Casimir bounds for V₄ as a butterfly

All 4 sites are V⁴⁺ (s = 1/2). H = Σ J Sᵢ·Sⱼ over 5 bonds (model values, cm⁻¹):
J = 60 on 1–2
J = 20 on 1–3, 1–4, 2–3, 2–4
Bound E₀, the lowest of its 16 energies, by splitting H into solvable pieces.

Bounds are rounded outwards (lower ones down, upper ones up). Gaps come from the printed bounds.

If H is a sum of pieces, E₀ is at least the sum of their lowest eigenvalues. S(A) sums the spins on the sites A, so S(A)² = Σ s(s+1) + 2Σ Sᵢ·Sⱼ. Two such spins of sizes a and b, coupled to c (written a ⊗ b → c), have S(A)·S(B) = [c(c+1) − a(a+1) − b(b+1)]/2. Images are under the 4 symmetries generated by (3 4) and (1 2).

Minimizing each bond, E₀ ≥ −60×(1/2)×(1/2 + 1) − 4×20×(1/2)×(1/2 + 1) = −105. That would need S₁·S(2,3,4) = −3×0.75 = −2.25, below its minimum −1.25.

A star is a site with some of its neighbours. A linear program shares the couplings among stars:
  20 S₁·S(2,3,4) ≥ −20×(1/2)×(3/2 + 1) = −25; likewise S₂·S(1,3,4)
  20 S₁·S₂ ≥ −20×(1/2)×(1/2 + 1) = −15
Pairs in several pieces get their full J: 3×20 = 60 on 1–2 (and pairs equivalent by symmetry). So E₀ ≥ −2×25 − 15 = −65. No weights do better: ⟨Sᵢ·Sⱼ⟩ = −0.75 on 1–2; −0.25 on 1–3, 1–4, 2–3, 2–4 obeys all such inequalities at this energy. But it makes S(1,2,3)² = 2.25 + 2×(−0.75 − 2×0.25) = −0.25, below its minimum 0.75.

Adding triangles:
  10 S(1,2,3)² ≥ 10×(1/2)×(3/2) = 7.5; likewise S(1,2,4)²
  20 S₁·S₂ ≥ −20×(1/2)×(1/2 + 1) = −15
Pairs in several pieces get their full J: 3×20 = 60 on 1–2 (and pairs equivalent by symmetry). Subtract the squares' s(s+1) terms, 60×0.75 = 45. So E₀ ≥ 2×7.5 − 15 − 45 = −45.

Any state's mean energy bounds E₀ from above. A collinear state with 2 down frustrates 1–3, 1–4 and gives −15 − 2×5 + 2×5 = −15. In a coupled state Sᵢ acts as gᵢS(A) (projection theorem), with g = 1 at first. Joining A to B adds the energy K times the product S(A)·S(B), where K = Σ J gᵢgⱼ over the bonds between them:
  S₃ with S₄, 1/2 ⊗ 1/2 → 0: product (0 − 0.75 − 0.75)/2 = −0.75, K = 0, energy 0.
  S₁ with S₂, 1/2 ⊗ 1/2 → 0: product (0 − 0.75 − 0.75)/2 = −0.75, K = 60, energy −45.
So E₀ ≤ −45, with S = 0.

method | certified E₀ | relative gap to −45.000
5 bonds | ≥ −105.000 | 133%
+ 10 stars | ≥ −65.000 | 44%
+ 2 triangles | ≥ −45.000 | 0
SDP, ⟨O†O⟩ ≥ 0 for O linear in the spins (3 moments, <0.1 s) | ≥ −55.001 | 22%
SDP, O quadratic (5 moments, <0.1 s) | ≥ −45.0001 | <0.001%
collinear | ≤ −15.000 | 67%
coupled | ≤ −45.000 | 0

The bounds meet: E₀ = −45 cm⁻¹ exactly, and the coupled state minimizes every piece of the last split at once.